The low levels of LiH₂⁴⁺ as a bent triatomic

Nuclei 1–3, of charges 1, 3, 1, are fixed in the xy plane with R₁₂ = 1.5, R₂₃ = 1.5 and an angle of 75° at 2, which the x axis bisects. An electron in ℝ³, at distances r₁, r₂, r₃ from them, has H = −½Δ − 1/r₁ − 3/r₂ − 1/r₃ in atomic units. Which levels lie below −1.805, and in what order?

Bounds are rounded outwards (lower ones down, upper ones up). Gaps come from the printed bounds, as does the estimate's percentage error, which is rounded down.

The point group C₂v makes the sites within {1,3} equivalent. Its 4 symmetry sectors are named here by a function that belongs to each, about the centroid, (s) being the invariant one. The second level of (s) is called 2(s). One s orbital on each of the 3 sites spans 2×(s) and (y), and the 9 p orbitals span 3×(s), 3×(y), 2×(z) and (yz).

Charge 3 alone has shells at −9/2, −9/8 and −1/2, and the others add −1.33 at its site. First-order perturbation theory within each shell is uncertified, and its states needn't resemble the true ones. Matched to each sector's levels by rank, it puts 1(s) near −5.832, 2(s) near −2.612, 1(y) near −2.277, 1(z) near −2.134 and 3(s) near −1.914.

By Birman–Schwinger, the levels below −(1.9)²/2 are as many as the eigenvalues above 1.9 of Σ ZᵢPᵢₙ/n, where Zᵢ is site i's charge and Pᵢₙ projects on its shell n of Sturmians (hydrogen orbitals with exponent 1.9) in the inner product of −½Δ + 1.805. Past shell N, replacing 1/n by 0 can only lower that count, and by 1/(N+1) only raise it. The larger count is finite once 5/(N+1) < 1.9, from N = 2 on. Interval arithmetic gives these numbers of levels in each sector, and of states in all:
N | (s) | (y) | (z) | others | states | time
2 | 2–4 | 0–2 | 0–1 | 0 | 2–7 | 20 ms
3 | 2–3 | 1 | 1 | 0 | 4–5 | 40 ms
4 | 3 | 1 | 1 | 0 | 5 | 40 ms
So exactly 5 states, not counting spin, lie below −1.805.

Moving the exponent from 1.9 until a count changes encloses each level E.
level | N=4 (0.1 s) | N=8 (0.3 s) | N=15 (6.3 s) | functions | last gap/(−E)
1(s) | [−6.07, −5.51] | [−5.90, −5.77] | [−5.859, −5.832] | 1052 | 0.5%
2(s) | [−2.97, −2.77] | [−2.910, −2.876] | [−2.8988, −2.8912] | 1052 | 0.3%
3(s) | [−2.06, −1.85] | [−1.990, −1.951] | [−1.9775, −1.9689] | 1052 | 0.4%
1(y) | [−2.591, −2.493] | [−2.566, −2.554] | [−2.5620, −2.5601] | 988 | 0.07%
1(z) | [−2.247, −2.167] | [−2.2291, −2.2225] | [−2.22755, −2.22681] | 868 | 0.03%
Of 7 pairs of levels in different sectors, these columns order 7, 7 and 7. N = 15 proves 1(s) < 2(s) < 1(y) < 1(z) < 3(s).

The first excitation, to 2(s), costs between 2.93 and 2.97. Among the pairs of levels in different sectors that the first-order estimate orders, these bounds confirm 7 and reverse none. The estimate −2.277 for 1(y) is at least 11% too high.

With all lengths times 2, N = 15 gives 1(s) in [−5.201, −5.118], 2(s) in [−2.068, −2.056], 1(y) in [−1.8836, −1.8798], 1(z) in [−1.7628, −1.7585] and 3(s) in [−1.659, −1.638]. So these levels have the same order at both sizes.